Gap of a frustration-free condensate with 2 modes

N bosons with annihilators a, b have the Hamiltonian H/N, where H = B₁†B₁ + 2B₂†B₂ + B₃†B₃ and
B₁ = a² − ab
B₂ = a² − b²
B₃ = ab − b²
Bound the least nonzero level Δ as N → ∞.

H is a sum of positive terms hᵢⱼ, one for each pair of particles. On monomials in the creation operators it acts by differentiation, and is an integer matrix. Two particles: H = [[6,−1,−4], [−2,2,−2], [−4,−1,6]] on a²,ab,b². So a pair term has norm 10.

Upper bounds. A condensate φ on which every B vanishes has zero energy. Move one boson to an eigenvector of the weighted sum of ∇B∇Bᵀ/|φ|². That state is an eigenstate of H/N up to an error of order 1/√N, so each nonzero eigenvalue x is at least Δ. For example, by amplitudes a:b,
1:1 has [[5,−5], [−5,5]], x(x − 10) = 0, so Δ ≤ 10.

Lower bounds. H² sums products of pair terms that coincide (≥ 0), share one particle (T) or are disjoint (R ≥ 0). If T + tR ≥ κH for n particles and some fixed t, averaging over the n-subsets of N particles gives T + tR(n − 3)/(N − 3) ≥ κH(N − 2)/(n − 2). For large N the left side is at most H², so Δ ≥ κ/(n − 2). For n = 3, κ is the least generalized eigenvalue away from the zero mode. On the class of connected states on which H acts:
a³,a²b,ab²,b³: H = [[18,−2,−4,0], [−6,10,−4,−12], [−12,−4,10,−6], [0,−4,−2,18]], T = [[222,−32,−58,48], [−96,106,−16,−174], [−174,−16,106,−96], [48,−58,−32,222]], (κ − 8)(κ − 10)(κ − 15) = 0, κ = 8
So Δ ≥ 8.
For n = 4, t = 1, κ is the least generalized eigenvalue away from the zero mode. On the class of connected states on which H acts:
a⁴,a³b,a²b²,ab³,b⁴: H = [[36,−3,−4,0,0], [−12,24,−6,−12,0], [−24,−9,20,−9,−24], [0,−12,−6,24,−12], [0,0,−4,−3,36]], T + R = [[1104,−132,−160,72,96], [−528,624,−120,−384,288], [−960,−180,560,−180,−960], [288,−384,−120,624,−528], [96,72,−160,−132,1104]], (κ − 20)²(7κ − 236)(11κ − 380) = 0, κ = 20
So Δ ≥ 10.

Lower bounds on Δ as n grows. Knabe's version uses only the n-particle gap ε and the pair term's norm, and the other columns are κ/(n − 2):
n | largest matrix | gap ε of H ≥ | Knabe (ε − 10)/(n − 2) | t = 0 | t = 1 | t = 100 | seconds
3 | 4 | 12 | 2 | 8 | 8 | 8 | 0.02
4 | 5 | 24 | 7 | 8 | 10 | 10 | 0.02
5 | 6 | 40 | 10 | 8 | 10 | 10 | 0.01
7 | 8 | 60 | 10 | 8 | 10 | 10 | 0.01
10 | 11 | 90 | 10 | 8 | 10 | 10 | 0.01
15 | 16 | 140 | 10 | 8 | 10 | 10 | 0.02
25 | 26 | 240 | 10 | 8 | 10 | 10 | 0.03

So Δ = 10 exactly. A worst state (uncertified) at n = 25, t = 100 has mean composition 50:50%, against 50:50% for the best condensate above.